Zero-point energy of FSeI with the exact kinetic energy

In FSeI, let ρ₁ and ρ₂ be the vectors from the central Se to F and I, in units of 1.771 and 2.515 Å, and θ the angle between them. Put uᵢ = 1/|ρᵢ|, zᵢ = 1 − uᵢ and d = cos θ + 0.179. With the commonest isotopes and the centre of mass removed, in cm⁻¹,

H = −0.2829∇₁² − 0.021∇₂² − (0.2593∇₁ + 0.1826∇₂)² + V₁ + V₂ + (0.2829u₁² + 0.021u₂²)(62800d² + 22500d³) + W,
V₁ = 291000z₁² − 368000z₁³ + 10000000z₁⁶,
V₂ = 278000z₂² − 435000z₂³ + 30000000z₂⁶,
W = 55000z₁z₂ − 5500z₁u₁d − 3200z₂u₁d.

The potential was fitted to B3LYP/def2-TZVPP gradients near equilibrium, except for the sixth powers, which were added to keep each Vᵢ above most of its quadratic term. The rounded numbers define H. Bound the lowest of its levels E₀ ≤ E₁ ≤ … with zero angular momentum. All claims are about this model, not about experiment.

Bounds, including any figure marked "at least", are rounded outwards (lower ones down, upper ones up), and the coefficients of inequalities in the safe direction. Gaps and percentages come from the printed bounds.

Three steps lead to a solvable operator below H. The term with the sum of gradients is the central Se atom's kinetic energy, which is nonnegative and is dropped. By Sturm's theorem V₁ ≥ 233000z₁² and V₂ ≥ 227000z₂². And completing squares, 55000z₁z₂ ≥ −14400z₁² − 52600z₂², −5500z₁u₁d ≥ −7330z₁² − 3650·0.2829u₁²d² and −3200z₂u₁d ≥ −2480z₂² − 3650·0.2829u₁²d²; the bend on the other bond is lowered by the same 7300d², to match.

At zero angular momentum ψ depends only on the lengths ρᵢ and on c = cos θ, and on ρ₁ρ₂ψ each −∇ᵢ² acts as −∂²/∂ρᵢ² + uᵢ²L², with L² = −∂_c(1 − c²)∂_c. What is left therefore separates, since both bonds see the same angular operator L² + 55500d² + 22500d³. Its lowest levels λ are at least 230.87 and 692.51, as found in Legendre polynomials with the potential among high degrees replaced by its minimum.

Each bond is then a Kratzer problem k(−∂²/∂ρ² + λu²) + Dz², with levels D(1 − g/n²) for g = D/k and n = v + ½ + √(g + λ + ¼), v = 0, 1, …. For Se–F, k = 0.2829 and D = 233000 − 14400 − 7330 = 211270, so g ≈ 746801 and the lowest has n − √g ≈ 0.633712 and an energy of at least 309.51. For Se–I, k = 0.021 and D = 227000 − 52600 − 2480 = 171920, so g ≈ 8186670 and the lowest has n − √g ≈ 0.540388 and an energy of at least 64.92. Adding the two bonds' energies at the same λ, for quanta (v₁, v₂, angular), gives E₀ ≥ 374.43 from (0, 0, 0), E₁ ≥ 494.47 from (0, 1, 0), E₂ ≥ 514.32 from (0, 0, 1) and E₃ ≥ 614.38 from (0, 2, 0) (200 ms).

That bound on E₀ is 149.4 under the best upper bound below, or 29% of E₀. In the best trial state below (uncertified), the central atom's kinetic energy accounts for 74.3 of it, the lowered stretching curves for 42.2 and the cross terms for 27.2; the other 5.7 is gained by relaxing the state.

Temple's inequality needs a bound on E₁ above E₀ ≈ 523.9, and 494.47 is below it. Call the separable operator H₀. The levels of H₀ + t(H − H₀) rise with t, so a lower bound at one t holds at all larger t, and for H. If at some t a level's Ritz value is under the known bound on the next, Lehmann's method bounds that level and all lower ones from below. Starting from the separable state (0, 2, 0), with 520 functions (31 s):

t | known | Ritz value of the level beneath, at this t | new bounds
0.38 | E₃ ≥ 614.38 | 607.9 | E₂ ≥ 607.8
0.5 | E₂ ≥ 607.8 | 599.5 | E₁ ≥ 599.4

Now take ρ₁^913.2 exp(−912ρ₁) ρ₂^2263.2 exp(−2262ρ₂) (1 − cos θ)^123(1 + cos θ)^86 times a polynomial in ρ₁, ρ₂ and cos θ. All integrals are rational multiples of its norm (4.2 s). The Ritz energy ε is an upper bound, and with E₁ ≥ 599.4 and the variance σ², Temple's lower bound is ε − σ²/(599.4 − ε), provided that the denominator is positive.

degree | functions | ε | σ² | Temple's bound | gap/E₀
0 | 1 | 529.4 | 3085 | 485.2 | 8.4%
2 | 10 | 524.2 | 307.8 | 520.0 | 0.80%
4 | 35 | 523.89 | 12.67 | 523.71 | 0.034%
6 | 84 | 523.8739 | 0.3866 | 523.8687 | 0.00099%
8 | 165 | 523.87368 | 0.01044 | 523.87353 | 2.9×10⁻⁵%
10 | 286 | 523.873668 | 0.0003000 | 523.873663 | 9.5×10⁻⁷%

So 523.873663 ≤ E₀ ≤ 523.873668 for FSeI. The harmonic frequencies of this H are 636.99, 253.47 and 160.21, and half their sum, 525.335, is too high by at least 1.4. The best state has ⟨z₁⟩ = 0.00232, ⟨z₂⟩ = 0.000749 and ⟨d⟩ = −0.0010, uncertified.

Gaps and ratios use the printed bounds unless stated. Intermediate decimals and uncertified values are each rounded from full precision, but the half sum and the gain from relaxing use the printed ones. The final lower bound is the row of degree 10.